Hydrogen in a hard sphere with a cubic field and a field gradient

In atomic units and without spin, H = ½p² − 1/r − 0.05(x⁴ + y⁴ + z⁴ − 3x²y² − 3y²z² − 3z²x²) − 0.2(2z² − x² − y²) in the continuum ball r < 3, with ψ = 0 at its wall. Enclose E, the lowest level with L_z ≡ 2 mod 4, odd parity in y and odd parity in z. Levels are counted within that sector.

Bounds are rounded outwards (lower ones and floors down, upper ones up). Gaps come from the printed numbers.

Split off U = −0.05(x⁴ + y⁴ + z⁴ − 3x²y² − 3y²z² − 3z²x²) − 0.2(2z² − x² − y²), which is at least −4.05 − 3.6 = −7.65 in the ball. The rest separates, and local energies bound its first levels:
level | orbital (m) | at least | with U = −7.65
1 | 4f (2) | 2.203 | −5.447
2 | 6h (2) | 4.398 | −3.252
3 | 5f (2) | 5.405 | −2.245
4 | 8k (2) | 7.109 | −0.541
5 | 8k (6) | 7.109 | −0.541
6 | 7h (2) | 8.786 | 1.136
7 | 6f (2) | 9.718 | 2.068
8 | 10m (2) | 10.333 | 2.683
9 | 10m (6) | 10.333 | 2.683
10 | 9k (2) | 12.713 | 5.063
11 | 9k (6) | 12.713 | 5.063
12 | 12o (2) | 14.066 | 6.416

Try f = r³(3 − r)Y(3, 2), where Y(ℓ, m) are normalized spherical harmonics with Condon–Shortley signs, taken real and going as sin mφ.
  (x⁴ + y⁴ + z⁴ − 3x²y² − 3y²z² − 3z²x²)Y(3, 2) = r⁴[−(4/11)Y(3, 2) + (5√858/858)Y(7, 6) + (5√6/66)Y(7, 2)], and ⟨r⁴⟩ = 2673/91.
  (2z² − x² − y²)Y(3, 2) = r²[(2√11/11)Y(5, 2)], and ⟨r²⟩ = 135/26.
With ⟨½p²⟩ = 55/18 and ⟨1/r⟩ = 11/24, E ≤ 55/18 − 11/24 + 243/455 ≤ 3.132, and the variance is 6.445. Temple's bound E ≥ ⟨H⟩ − variance/(ρ − ⟨H⟩) needs a floor ρ under level 2 but above ⟨H⟩, and −3.252 is too low.

To raise it, replace U by sU − 7.65(1 − s), so that every level rises with s. A floor ρ for one level then stays valid at larger s. There, each negative root of (H − ρ)v = μ(H − ρ)²v in a basis gives a floor ρ + 1/μ for one of the levels below (Lehmann). With 100 polynomials, and each s chosen beforehand from their Ritz values:
s | floor used | new floors, from level 1 | seconds, given the matrices
0.15 | 6.416 for level 12 | −4.247, −2.125, −1.049, 0.554, 0.703, 2.267, 3.264, 3.760, 3.893, 6.167, 6.287 | 0.004
0.4 | 6.167 for level 10 | −2.266, −0.275, 0.943, 2.361, 2.776, 4.143, 5.262, 5.543, 5.905 | 0.004
0.5 | 5.262 for level 7 | −1.482, 0.456, 1.740, 3.078, 3.604, 4.890 | 0.004
0.65 | 4.890 for level 6 | −0.315, 1.544, 2.934, 4.149, 4.844 | 0.003
0.7 | 4.844 for level 5 | 0.071, 1.904, 3.331, 4.503 | 0.003
0.8 | 4.503 for level 4 | 0.839, 2.621, 4.126 | 0.003
1 | 4.126 for level 3 | 2.353, 4.043 | 0.003
With ρ = 4.043 as the floor for level 2, the single function f gives about 3.1313 − 6.445/0.9117, so E ≥ −4.0. Two orthogonal functions, each normalized, do better:
function | row of H | row of H² | coefficient
r³(3 − r)Y(3, 2) | 3.1313, 1.6368 | 16.250, 30.482 | 15
r³(3 − r)(r − 9/4)Y(3, 2) | 1.6368, 7.3978 | 30.482, 110.596 | −4
That mixture has ⟨H⟩ ≈ 626.4913/241 ≈ 2.5995, ⟨H²⟩ ≈ 1767.946/241 ≈ 7.336 and variance 0.579, so 2.19 ≤ E ≤ 2.60.

Lehmann's lower bound is Temple's for the best mixture. Here it and Ritz's upper bound use polynomials in r, x, y and z that vanish at the wall, and Δ ≈ 1.69 is the distance to level 2.
degree | functions | Lehmann from 4.043 | Ritz | gap/Δ | seconds, given the matrices
4 | 1 | −4.0 | 3.2 | 4.3 | 0.002
5 | 2 | 2.20 | 2.58 | 0.22 | 0.003
6 | 4 | 2.31 | 2.48 | 0.10 | 0.003
7 | 6 | 2.325 | 2.417 | 0.054 | 0.003
8 | 10 | 2.335 | 2.381 | 0.027 | 0.003
10 | 20 | 2.3530 | 2.3568 | 0.0022 | 0.003
12 | 35 | 2.35311 | 2.35371 | 3.6e-4 | 0.004
14 | 56 | 2.35329 | 2.35340 | 6.5e-5 | 0.004
17 | 100 | 2.3533740 | 2.3533780 | 2.4e-6 | 0.007
The first floor, −3.252, is below E itself.

The best function has ⟨x⁴ + y⁴ + z⁴ − 3x²y² − 3y²z² − 3z²x²⟩ ≈ −5.23 (f has −10.7) and ⟨2z² − x² − y²⟩ ≈ 2.11 (f has 0), and its largest weights are 0.8829 on Y(3, 2), 0.1008 on Y(5, 2), 0.0145 on Y(7, 2), 0.0011 on Y(9, 2) and 6.7e-4 on Y(7, 6) (uncertified).

Scaling the applied fields:
factor | steps in s | level 2's floor before | after | lower | upper
0.1 | 1 | 3.633 | 4.386 | 2.23953 | 2.23954
0.3 | 2 | 2.103 | 4.344 | 2.30001 | 2.30002
0.7 | 6 | −0.957 | 4.199 | 2.36673 | 2.36674
1 | 7 | −3.252 | 4.043 | 2.35337 | 2.35338
At factor 1.3 no bound was found.